Bosons with three-body repulsion on the nbo net at filling 1

Each site of the infinite nbo net (the face and edge centres of a cubic lattice, with square-planar bonds) holds any number of bosons, n = b†b. A site has 4 neighbours.
H = −Σ_⟨ij⟩ K_ij + Σ u_i, with K_ij = b_i†b_j + h.c. and u = −6n(n − 1) + (40/3)n(n − 1)(n − 2).
Bound e, the lowest energy per site at mean density ⟨n⟩ = 1.

Bounds and percentage ranges are rounded outwards (lower ends down, upper ends up), and the tail's coefficients down. Gaps and other percentages come from the printed numbers.

Anderson's bound writes H as a sum of overlapping cluster Hamiltonians h, each at least its lowest level. A chemical potential handles the density: replacing u by v = u + 5.4n shifts e by 5.4. Each h conserves N = Σ n, so small N can be diagonalized (levels at or near the minimum are rounded down, to certified floors). For the tail of large N, h is bounded by a sum of one-site floors, since ±K_ij ≤ n_i + n_j.
A bond has h = −K₁₂ + ¼(v₁ + v₂). On |1, 1⟩, |2, 0⟩ (symmetrized) it is [2.7, −2; −2, −0.3]. For N = 0…4 the lowest levels are 0, 0.35, −1.3001, −1.135, −1.281. For whole n the floor is (10/3)n³ − 11.5n² + (511/60)n ≥ 10n − 22.3 on each end, so h ≥ 10N − 44.6, which is at least 5.4 from N = 5 on. So e ≥ −5.4 + 2 × (−1.3001) ≥ −8.001.

For the star of bonds around a site, let h be 0.56u + 3.79n at the centre, plus the mean of 0.44u + 3.15n − 2K over its 4 neighbours. For N = 0…10 the lowest levels are 0, 0.485, −0.065, 0.054, −0.172, −0.096, −0.1832, −0.028, −0.013, 0.595, 1.085. For whole n the floor is (112/15)n³ − 25.76n² + (241/12)n ≥ 6.3n − 15.74 on the centre and (22/15)n³ − 5.06n² + 3.8808n ≥ 6.3n − 13.346 on each of 4 tips, so h ≥ 6.3N − 69.124, which is at least 0.176 from N = 11 on. The stars add up to H with u replaced by u + 6.94n, so e ≥ −6.94 − 0.1832 ≥ −7.124.

Trial states bound e from above. The best Gutzwiller product of one-site states that was found has probabilities P(0), P(1), … ≈ 0.377, 0.249, 0.372, 0.002, <0.001, … with |⟨b⟩| = 0.79. From its unrounded amplitudes, on-site energy −4.349 and hopping −2.494 give e ≤ −6.843. Products of clusters of 2 sites, holding 1/4 of the bonds, give −6.863. Those of 4 sites, holding 3/8 of the bonds, give −6.873.

In the table, a cluster's bonds first have equal weights within a class, each with its share of its ends. Then each u, n and bond gets its own weight. The chemical potential is optimized for every entry. Sectors up to the listed N are certified one by one, on symmetric states, which hold the lowest level by Perron–Frobenius. A double star is a bond and every bond that touches it. Gaps from the reweighted bounds to −6.873 are relative to T = 2.51, the size of the hopping energy in the cluster product.
clusters | sites | N ≤ | states in the largest sector | e ≥ (equal) | e ≥ (reweighted) | gap | seconds
bonds | 2 | 24 | 13 | −8.001 | −8.001 | 45% | 0.06
stars | 5 | 13 | 194 | −7.134 | −7.117 | 9.7% | 0.2
hexagons | 6 | 15 | 1353 | −7.178 | −7.178 | 12% | 0.3
double stars | 8 | 19 | 20449 | −7.072 | −7.041 | 6.7% | 17

Once averaged over the lattice's symmetries, a state has the same ⟨n⟩, ⟨u⟩ and ⟨K⟩ throughout each class, and reweighting exploits that. The optimum of the equally weighted double stars has these uncertified averages:
part | averages | its best share of the class's u or K
α: 2 sites of degree 4 | ⟨n⟩ = 0.94, ⟨u⟩ = −4.14 | 0.66
β: 6 sites of degree 1 | ⟨n⟩ = 1.08, ⟨u⟩ = −5.11 | 0.34
1 bond α–α | ⟨K⟩ = 1.05 | 0.28
6 bonds α–β | ⟨K⟩ = 1.29 | 0.72
After reweighting, ⟨u⟩ = −4.48 on sites and ⟨K⟩ = 1.28 on bonds. Leaving the weights of n, of u or of the bonds unoptimized gives −7.053, −7.054 or −7.069. With all weights free, also making equivalent sites agree on every P(n) up to n = 4 adds nothing visible. At the reweighted optimum (−7.041) the 8-site cluster has N = 8, and P(n) ≈ 0.386, 0.230, 0.382, 0.002, <0.001, … on a site of degree 4, against 0.378, 0.247, 0.373, 0.002, <0.001, … in the cluster product. Thus −7.041 ≤ e ≤ −6.873, and the Gutzwiller bound is too high by 1.1% to 7.9% of T.

With the hopping scaled by s, using reweighted stars:
s | e ≥ | Gutzwiller e ≤ | its largest |⟨b⟩|
1/4 | −6.044 | −5.999 | 0
1/2 | −6.208 | −6.000 | 0.18
3/4 | −6.563 | −6.289 | 0.68
5/4 | −7.803 | −7.511 | 0.84
3/2 | −8.569 | −8.240 | 0.87
2 | −10.261 | −9.806 | 0.90
As e is concave in s, the true hopping energy at s = 1 is at least (−10.261 + 6.873)/1 = −3.388 and at most (−6.873 + 6.208)/0.5 = −1.33.